Casimir bounds for Fe₃Cr₂ as an edge-capped square

Sites 1, 2 are Cr³⁺ (s = 3/2); sites 3, 4, 5 are Fe³⁺ (s = 5/2). H = Σ J Sᵢ·Sⱼ over 6 bonds (model values, cm⁻¹):
J = 50 on 3–4
J = 30 on 1–4, 1–5, 2–3, 2–5
J = 10 on 1–2
Bound E₀, the lowest of its 3456 energies, by splitting H into solvable pieces.

Bounds are rounded outwards (lower ones down, upper ones up). Gaps, the slack and its shares come from the printed numbers.

If H is a sum of pieces, E₀ is at least the sum of their lowest eigenvalues. S(A) sums the spins on the sites A, so S(A)² = Σ s(s+1) + 2Σ Sᵢ·Sⱼ. Two such spins of sizes a and b, coupled to c (written a ⊗ b → c), have S(A)·S(B) = [c(c+1) − a(a+1) − b(b+1)]/2. Images are under (1 2)(3 4).

Minimizing each bond, E₀ ≥ −10×(3/2)×(3/2 + 1) − 4×30×(3/2)×(5/2 + 1) − 50×(5/2)×(5/2 + 1) = −1105. That would need S₁·S(2,4,5) = −3.75 − 2×5.25 = −14.25, below its minimum −11.25.

A star is a site with some of its neighbours. A linear program shares the couplings among stars:
  5 S₁·S(2,4,5) ≥ −5×(3/2)×(13/2 + 1) = −56.25; likewise S₂·S(1,3,5)
  25 S₃·S(2,4) ≥ −25×(5/2)×(4 + 1) = −312.5; likewise S₄·S(1,3)
  25 S₅·S(1,2) ≥ −25×(5/2)×(3 + 1) = −250
Pairs in several pieces get their full J: 2×5 = 10 on 1–2; 25 + 5 = 30 on 1–4, 1–5; 2×25 = 50 on 3–4 (and pairs equivalent by symmetry). So E₀ ≥ −2×56.25 − 2×312.5 − 250 = −987.5. No weights do better: ⟨Sᵢ·Sⱼ⟩ = −2.5 on 1–2; −3.75 on 1–4, 2–3; −5 on 1–5, 2–5; −8.75 on 3–4 obeys all such inequalities at this energy. But it makes S(1,2,5)² = 16.25 + 2×(−2.5 − 2×5) = −8.75, below its minimum 0.75.

Adding triangles:
  5 S₁·S(4,5) ≥ −5×(3/2)×(5 + 1) = −45; likewise S₂·S(3,5)
  5 S(1,2,5)² ≥ 5×(1/2)×(3/2) = 3.75
  25 S₃·S(2,4) ≥ −25×(5/2)×(4 + 1) = −312.5; likewise S₄·S(1,3)
  15 S₅·S(1,2) ≥ −15×(5/2)×(3 + 1) = −150
Pairs in several pieces get their full J: 25 + 5 = 30 on 1–4; 15 + 10 + 5 = 30 on 1–5; 2×25 = 50 on 3–4 (and pairs equivalent by symmetry). Subtract the squares' s(s+1) terms, 10×3.75 + 5×8.75 = 81.25. So E₀ ≥ −2×45 + 3.75 − 2×312.5 − 150 − 81.25 = −942.5. Bicliques such as S(1,3)·S(2,4) gain nothing.

S(A)², S(B)² and S(A)·S(B) commute, so mixed pieces are solvable too, bonded or not:
  10 S(3,4)·S(1,2,5) + 8.2 S(3,4)² + 8.2 S(1,2,5)² is least at 0 ⊗ 1/2 → 1/2: 10×0 + 8.2×0 + 8.2×0.75 = 6.15
  10.2 S₁·S(2,4,5) + 1.7 S(2,4,5)² is least at 3/2 ⊗ 9/2 → 3: 10.2×(−8.25) + 1.7×24.75 = −42.075 [2 images]
  −13.4 S₁·S(2,3) + 4.9 S(2,3)² is least at 3/2 ⊗ 2 → 7/2: −13.4×3 + 4.9×6 = −10.8 [2 images]
  −13.4 S₅·S(3,4) + 16.8 S(3,4)² is least at 5/2 ⊗ 0 → 5/2: −13.4×0 + 16.8×0 = 0
Pairs in several pieces get their full J: 16.4 + 2×10.2 − 2×13.4 = 10 on 1–2; 10 + 3.4 − 13.4 = 0 on 1–3, 3–5; 10.2 + 10 + 9.8 = 30 on 1–4; 16.4 + 10.2 + 3.4 = 30 on 1–5; 33.6 + 16.4 = 50 on 3–4 (and pairs equivalent by symmetry). Subtract the squares' s(s+1) terms, 74.8×8.75 + 29.6×3.75 = 765.5. So E₀ ≥ 6.15 − 2×42.075 − 2×10.8 − 765.5 = −865.1.

Any state's mean energy bounds E₀ from above. A collinear state with 2, 4 down frustrates 1–5 and gives −312.5 − 3×112.5 − 22.5 + 112.5 = −560. In a coupled state Sᵢ acts as gᵢS(A) (projection theorem), with g = 1 at first. Joining A to B adds the energy K times the product S(A)·S(B), where K = Σ J gᵢgⱼ over the bonds between them:
  S₁ with S₅, 3/2 ⊗ 5/2 → 1: product (2 − 3.75 − 8.75)/2 = −5.25, K = 30, energy −157.5; g scales by (3.75 − 5.25)/2 = −3/4 and 7/4.
  S(1,5) with S₂, 1 ⊗ 3/2 → 1/2: product (0.75 − 2 − 3.75)/2 = −2.5, K = 10×(−3/4) + 30×(7/4) = 45, energy −112.5; g scales by (2 − 2.5)/0.75 = −2/3 and 5/3.
  S(1,2,5) with S₄, 1/2 ⊗ 5/2 → 3: product (12 − 0.75 − 8.75)/2 = 1.25, K = 30×(1/2) = 15, energy 18.75; g scales by (0.75 + 1.25)/12 = 1/6 and 5/6.
  S(1,2,4,5) with S₃, 3 ⊗ 5/2 → 1/2: product (0.75 − 12 − 8.75)/2 = −10, K = 30×(5/18) + 50×(5/6) = 50, energy −500.
So E₀ ≤ −157.5 − 112.5 + 18.75 − 500 = −751.25, with S = 1/2.

method | certified E₀ | relative gap to −815.18
6 bonds | ≥ −1105.00 | 36%
+ 11 stars | ≥ −987.50 | 21%
+ 1 triangle | ≥ −942.50 | 16%
+ 1 biclique | ≥ −942.50 | 16%
6 pieces as above | ≥ −865.10 | 6.1%
best mixed pieces found (<0.1 s) | ≥ −865.01 | 6.1%
SDP, ⟨O†O⟩ ≥ 0 for O linear in the spins (6 moments, <0.1 s) | ≥ −940.34 | 15%
SDP, O quadratic (37 moments, <0.1 s) | ≥ −819.09 | 0.48%
collinear | ≤ −560.00 | 31%
coupled | ≤ −751.25 | 7.8%
diagonalization (blocks ≤ 68, <0.1 s) | −815.19 to −815.18 | 0

Uncertified ⟨Sᵢ·Sⱼ⟩, averaged over images, in the ground state (coupled state in brackets): 0.42 (1.88) on 1–2, −3.02 (−1.08) on 1–4, −3.87 (−4.81) on 1–5, −8.12 (−8.33) on 3–4. The last split's slack, −815.18 + 865.1 = 49.92, divides among its pieces by how far their means in that state (from unrounded correlations) exceed their minima:
piece | mean | minimum | share with images
−13.4 S₁·S(2,3) + 4.9 S(2,3)² | −2.5 | −10.8 | 33%
10.2 S₁·S(2,4,5) + 1.7 S(2,4,5)² | −34.5 | −42.075 | 30%
−13.4 S₅·S(3,4) + 16.8 S(3,4)² | 11.6 | 0 | 23%
10 S(3,4)·S(1,2,5) + 8.2 S(3,4)² + 8.2 S(1,2,5)² | 12.9 | 6.15 | 14%

Diagonalization finds S = 1/2 for the ground state. It puts other total spins, led by 3/2, above −799.93, so at least 15.25 cm⁻¹ higher.